From DQ towards DQG, one inequality at a time: disulfane (HSSH) with its H1–S1–S2–H2 dihedral at 60°, (10e, 8o)

The model geometry is C2, with these bond lengths in Å: S1–S2 2.07; S1–H1, S2–H2 1.36. Angle: H1–S1–S2 98°. Dihedral: H1–S1–S2–H2 −91°. From there the two halves turn rigidly about S1–S2, until the dihedral H1–S1–S2–H2 is 60°. H is the Coulomb Hamiltonian of 10 electrons in the 8 natural orbitals of a ¹A CASSCF/cc-pVDZ solution, with 12 inner orbitals (6 a, 6 b) kept full. This finite model is defined by its integrals in double precision, and its lower bounds say nothing about the continuum.

Orbitals (C2 labels; main atomic weights):
1 (a): mainly s; S 3s 92%
2 (b): mainly s; S 3s 82%, S 3p 14%
3 (a): σ(S–H); S 3p 65%, H 1s 33%
4 (b): σ(S–H); S 3p 57%, H 1s 42%
5 (a): σ(S1–S2); S 3p 92%
6 (b): σ*(S1–S2); S 3p 89%
7 (a): σ*(S–H); H 1s 51%, S 3p 37%
8 (b): σ*(S–H); H 1s 48%, S 3p 39%

The determinant Φ with occupations |22222000⟩ lies at −796.2193 hartree. E is H's lowest singlet eigenvalue, in millihartree (mEh) from there, and −E will be called the correlation energy. Starting from the DQ lower bound, how much does each short violated inequality of type G buy?

Energy bounds are rounded outwards (lower ones down, upper ones up). The gaps and percentages that follow come from the printed numbers.

⟨H⟩ is linear in the one- and two-electron density matrices (the moments), so its minimum under conditions that every state obeys is a lower bound, here certified in interval arithmetic. The minimizing moments are called the optimum. With annihilators a, occupations n = a†a and their total N, ⟨B†B⟩ ≥ 0 for any linear combination B of monomials aa (D), a†a† (Q) or a†a (G). The moments are spin-invariant, and obey the sum rules ⟨X(N − 10)⟩ = ⟨XS_z⟩ = 0 for X = 1 or a†a.

Full CI (600 ¹A functions) gives a state Ψ with the leading weights |22222000⟩ 0.956, |22220200⟩ 0.012, |22112011⟩ 0.010, |22202020⟩ 0.0032, |22202002⟩ 0.0027, |22022020⟩ 0.0027 and occupations 1.997, 1.995, 1.976, 1.974, 1.968, 0.036, 0.029, 0.025. Ψ proves E ≤ −55.38 and is numerically exact, so a lower bound's gap to that is its own slack. DQ gives E ≥ −142.4, a gap of 157% of the correlation energy, and DQG gives E ≥ −59.67 (7.7%, in 0.3 s). Each step below finds a few monomials that expose a violation in the last optimum, imposes the condition on all their combinations (a small block of its matrix), and minimizes again. Progress is given as a share of the way from DQ to DQG. Moments are uncertified, and those of the DQ optimum include the occupations 1.989, 1.971, 1.780, 1.775, 1.882, 0.165, 0.228, 0.210.

Step 1. The optimum violates G on orbitals 3, 4 [σ(S–H)]. Take B₁ = a†₄↓a₃↓ and B₂ = a†₃↑a₄↑.
rounded mean of | Ψ | DQ
B₁†B₁ = n₃↓(1−n₄↓) = n₃↓ − n₃↓n₄↓ | 0.013 | 0.005
B₂†B₂ = (1−n₃↑)n₄↑ = n₄↑ − n₃↑n₄↑ | 0.012 | 0.002
B₁†B₂ = a†₃↓a₄↓a†₃↑a₄↑ = a†₃↑a†₃↓a₄↓a₄↑ | 0.006 | −0.127
In the last column the cross term's size exceeds the Cauchy–Schwarz limit √(0.005×0.002) = 0.003. For B = B₁ + B₂, ⟨B†B⟩ = 0.005 + 0.002 − 2×0.127 = −0.247, against 0.037 in Ψ. Then E ≥ −140.7, up by 1.7, and 2.1% of the way.

Step 2. The optimum violates G on orbitals 3, 4 [σ(S–H)] and 7, 8 [σ*(S–H)]. Take B₁ = a†₃↑a₄↑ and B₂ = a†₇↓a₈↓.
rounded mean of | Ψ | after step 1
B₁†B₁ = (1−n₃↑)n₄↑ = n₄↑ − n₃↑n₄↑ | 0.012 | 0.013
B₂†B₂ = (1−n₇↓)n₈↓ = n₈↓ − n₇↓n₈↓ | 0.012 | 0.005
B₁†B₂ = a†₄↑a₃↑a†₇↓a₈↓ = a†₄↑a†₇↓a₈↓a₃↑ | −0.005 | −0.096
In the last column the cross term's size exceeds the Cauchy–Schwarz limit √(0.013×0.005) = 0.008. For B = B₁ + B₂, ⟨B†B⟩ = 0.013 + 0.005 − 2×0.096 = −0.174, against 0.014 in Ψ. Then E ≥ −139.6, up by 1.1, and 3.4% of the way.

Step 3. The optimum violates G on orbitals 3, 4 [σ(S–H)] and 7, 8 [σ*(S–H)]. Take B₁ = a†₇↓a₃↓, B₂ = a†₃↑a₇↑ and B₃ = a†₄↓a₈↓.
rounded mean of | Ψ | after step 2
B₁†B₁ = n₃↓(1−n₇↓) = n₃↓ − n₃↓n₇↓ | 0.980 | 0.844
B₂†B₂ = (1−n₃↑)n₇↑ = n₇↑ − n₃↑n₇↑ | 0.006 | 0.052
B₃†B₃ = (1−n₄↓)n₈↓ = n₈↓ − n₄↓n₈↓ | 0.006 | 0.052
B₁†B₂ = a†₃↓a₇↓a†₃↑a₇↑ = a†₃↑a†₃↓a₇↓a₇↑ | −0.052 | −0.247
B₁†B₃ = a†₃↓a₇↓a†₄↓a₈↓ = a†₃↓a†₄↓a₈↓a₇↓ | −0.004 | −0.186
B₂†B₃ = a†₇↑a₃↑a†₄↓a₈↓ = −a†₄↓a†₇↑a₈↓a₃↑ | 0.001 | −0.046
For B = B₁ + 2B₂ + 2B₃, the last column gives ⟨B†B⟩ = 0.844 + 4×0.052 + 4×0.052 − 4×0.247 − 4×0.186 − 8×0.046 = −0.840, against 0.812 in Ψ. Then E ≥ −136.2, up by 3.4, and 7.5% of the way.

Step 4. The optimum violates G on orbitals 5 [σ(S1–S2)], 6 [σ*(S1–S2)] and 7, 8 [σ*(S–H)]. Take B₁ = a†₆↓a₅↓, B₂ = a†₅↑a₆↑ and B₃ = a†₈↑a₇↑.
rounded mean of | Ψ | after step 3
B₁†B₁ = n₅↓(1−n₆↓) = n₅↓ − n₅↓n₆↓ | 0.980 | 0.933
B₂†B₂ = (1−n₅↑)n₆↑ = n₆↑ − n₅↑n₆↑ | 0.014 | 0.047
B₃†B₃ = n₇↑(1−n₈↑) = n₇↑ − n₇↑n₈↑ | 0.014 | 0.015
B₁†B₂ = a†₅↓a₆↓a†₅↑a₆↑ = a†₅↑a†₅↓a₆↓a₆↑ | −0.109 | −0.228
B₁†B₃ = a†₅↓a₆↓a†₈↑a₇↑ = a†₅↓a†₈↑a₇↑a₆↓ | 0.000 | 0.025
B₂†B₃ = a†₆↑a₅↑a†₈↑a₇↑ = a†₆↑a†₈↑a₇↑a₅↑ | 0.000 | 0.032
For B = B₁ + 3B₂ − 2B₃, the last column gives ⟨B†B⟩ = 0.933 + 9×0.047 + 4×0.015 − 6×0.228 − 4×0.025 − 12×0.032 = −0.436, against 0.508 in Ψ. Then E ≥ −133.0, up by 3.2, and 11% of the way.

Step 5. The optimum violates G on orbitals 5 [σ(S1–S2)], 6 [σ*(S1–S2)] and 7, 8 [σ*(S–H)]. Take B₁ = a†₅↑a₆↑, B₂ = a†₈↓a₇↓ and B₃ = a†₇↑a₈↑.
rounded mean of | Ψ | after step 4
B₁†B₁ = (1−n₅↑)n₆↑ = n₆↑ − n₅↑n₆↑ | 0.014 | 0.050
B₂†B₂ = n₇↓(1−n₈↓) = n₇↓ − n₇↓n₈↓ | 0.014 | 0.026
B₃†B₃ = (1−n₇↑)n₈↑ = n₈↑ − n₇↑n₈↑ | 0.012 | 0.017
B₁†B₂ = a†₆↑a₅↑a†₈↓a₇↓ = a†₆↑a†₈↓a₇↓a₅↑ | 0.000 | 0.017
B₁†B₃ = a†₆↑a₅↑a†₇↑a₈↑ = a†₆↑a†₇↑a₈↑a₅↑ | 0.000 | 0.037
B₂†B₃ = a†₇↓a₈↓a†₇↑a₈↑ = a†₇↑a†₇↓a₈↓a₈↑ | 0.006 | −0.029
For B = B₁ − B₂ − B₃, the last column gives ⟨B†B⟩ = 0.050 + 0.026 + 0.017 − 2×0.017 − 2×0.037 − 2×0.029 = −0.073, against 0.052 in Ψ. Then E ≥ −131.8, up by 1.2, and 13% of the way.

Step 6. The optimum violates G on orbitals 3, 4 [σ(S–H)], 5 [σ(S1–S2)], 6 [σ*(S1–S2)] and 7, 8 [σ*(S–H)]. Take B₁ = a†₅↑a₆↑, B₂ = a†₃↑a₄↑ and B₃ = a†₇↑a₈↑.
rounded mean of | Ψ | after step 5
B₁†B₁ = (1−n₅↑)n₆↑ = n₆↑ − n₅↑n₆↑ | 0.014 | 0.041
B₂†B₂ = (1−n₃↑)n₄↑ = n₄↑ − n₃↑n₄↑ | 0.012 | 0.019
B₃†B₃ = (1−n₇↑)n₈↑ = n₈↑ − n₇↑n₈↑ | 0.012 | 0.018
B₁†B₂ = a†₆↑a₅↑a†₃↑a₄↑ = a†₃↑a†₆↑a₅↑a₄↑ | 0.000 | 0.022
B₁†B₃ = a†₆↑a₅↑a†₇↑a₈↑ = a†₆↑a†₇↑a₈↑a₅↑ | 0.000 | 0.024
B₂†B₃ = a†₄↑a₃↑a†₇↑a₈↑ = a†₄↑a†₇↑a₈↑a₃↑ | −0.006 | −0.018
For B = B₁ − B₂ − B₃, the last column gives ⟨B†B⟩ = 0.041 + 0.019 + 0.018 − 2×0.022 − 2×0.024 − 2×0.018 = −0.050, against 0.026 in Ψ. Then E ≥ −131.0, up by 0.8, and 14% of the way.

Step 7. The optimum violates G on orbitals 3, 4 [σ(S–H)] and 7, 8 [σ*(S–H)]. Take B₁ = a†₇↓a₃↓, B₂ = a†₈↓a₄↓ and B₃ = a†₄↑a₈↑.
rounded mean of | Ψ | after step 6
B₁†B₁ = n₃↓(1−n₇↓) = n₃↓ − n₃↓n₇↓ | 0.980 | 0.928
B₂†B₂ = n₄↓(1−n₈↓) = n₄↓ − n₄↓n₈↓ | 0.980 | 0.926
B₃†B₃ = (1−n₄↑)n₈↑ = n₈↑ − n₄↑n₈↑ | 0.006 | 0.033
B₁†B₂ = a†₃↓a₇↓a†₈↓a₄↓ = −a†₃↓a†₈↓a₇↓a₄↓ | 0.006 | 0.012
B₁†B₃ = a†₃↓a₇↓a†₄↑a₈↑ = a†₃↓a†₄↑a₈↑a₇↓ | −0.052 | −0.153
B₂†B₃ = a†₄↓a₈↓a†₄↑a₈↑ = a†₄↑a†₄↓a₈↓a₈↑ | −0.053 | −0.175
For B = B₁ + B₂ + 5B₃, the last column gives ⟨B†B⟩ = 0.928 + 0.926 + 25×0.033 + 2×0.012 − 10×0.153 − 10×0.175 = −0.577, against 1.072 in Ψ. Then E ≥ −130.2, up by 0.8, and 15% of the way.

Step 8. The optimum violates G on orbitals 3, 4 [σ(S–H)], 5 [σ(S1–S2)], 6 [σ*(S1–S2)] and 7, 8 [σ*(S–H)]. Take B₁ = a†₅↑a₆↑, B₂ = a†₄↑a₃↑ and B₃ = a†₇↑a₈↑.
rounded mean of | Ψ | after step 7
B₁†B₁ = (1−n₅↑)n₆↑ = n₆↑ − n₅↑n₆↑ | 0.014 | 0.046
B₂†B₂ = n₃↑(1−n₄↑) = n₃↑ − n₃↑n₄↑ | 0.013 | 0.034
B₃†B₃ = (1−n₇↑)n₈↑ = n₈↑ − n₇↑n₈↑ | 0.012 | 0.027
B₁†B₂ = a†₆↑a₅↑a†₄↑a₃↑ = a†₄↑a†₆↑a₅↑a₃↑ | 0.000 | 0.028
B₁†B₃ = a†₆↑a₅↑a†₇↑a₈↑ = a†₆↑a†₇↑a₈↑a₅↑ | 0.000 | 0.024
B₂†B₃ = a†₃↑a₄↑a†₇↑a₈↑ = a†₃↑a†₇↑a₈↑a₄↑ | −0.005 | −0.017
For B = B₁ − B₂ − B₃, the last column gives ⟨B†B⟩ = 0.046 + 0.034 + 0.027 − 2×0.028 − 2×0.024 − 2×0.017 = −0.031, against 0.029 in Ψ. Then E ≥ −129.8, up by 0.4, and 15% of the way.

Step 9. The optimum violates G on orbitals 2 [mainly s], 3, 4 [σ(S–H)] and 5 [σ(S1–S2)]. Take B₁ = a†₅↑a₄↑ and B₂ = a†₂↑a₃↑.
rounded mean of | Ψ | after step 8
B₁†B₁ = n₄↑(1−n₅↑) = n₄↑ − n₄↑n₅↑ | 0.016 | 0.012
B₂†B₂ = (1−n₂↑)n₃↑ = n₃↑ − n₂↑n₃↑ | 0.002 | 0.004
B₁†B₂ = a†₄↑a₅↑a†₂↑a₃↑ = a†₂↑a†₄↑a₅↑a₃↑ | 0.000 | 0.014
In the last column the cross term's size exceeds the Cauchy–Schwarz limit √(0.012×0.004) = 0.007. For B = B₁ − B₂, ⟨B†B⟩ = 0.012 + 0.004 − 2×0.014 = −0.012, against 0.018 in Ψ. Then E ≥ −129.7, up by 0.1, and 15% of the way.

Step 10. The optimum violates G on orbitals 5 [σ(S1–S2)] and 7 [σ*(S–H)]. Take B₁ = a†₅↑a₅↓ and B₂ = a†₇↑a₇↓.
rounded mean of | Ψ | after step 9
B₁†B₁ = (1−n₅↑)n₅↓ = n₅↓ − n₅↑n₅↓ | 0.002 | −0.001
B₂†B₂ = (1−n₇↑)n₇↓ = n₇↓ − n₇↑n₇↓ | 0.007 | −0.002
B₁†B₂ = a†₅↓a₅↑a†₇↑a₇↓ = a†₅↓a†₇↑a₇↓a₅↑ | 0.000 | −0.005
The last column's −0.002 for B₂ is already impossible, and the cross term makes it worse. For B = B₁ + B₂, ⟨B†B⟩ = −0.001 − 0.002 − 2×0.005 = −0.013, against 0.009 in Ψ. Then E ≥ −129.6, up by 0.1, and 15% of the way.

Some later steps, taken in the same way:
step | type | the block's lowest eigenvalue | E ≥ | of the way | gap over −E
15 | G | −0.0063 | −129.2 | 16% | 133%
20 | G | −0.0053 | −128.8 | 16% | 133%
30 | G | −0.0029 | −128.0 | 17% | 131%
40 | G | −0.0022 | −127.6 | 18% | 130%

At step 10, withdrawing the block of step 1, 2, 3, 4, 5, 6, 7, 8, 9 or 10 would cost under 0.1, under 0.1, 0.4, 3.6, under 0.1, 1.4, 0.7, 0.5, 0.2 or 0.1 mEh. After step 40, the whole matrix still has an eigenvalue of −0.23 in G.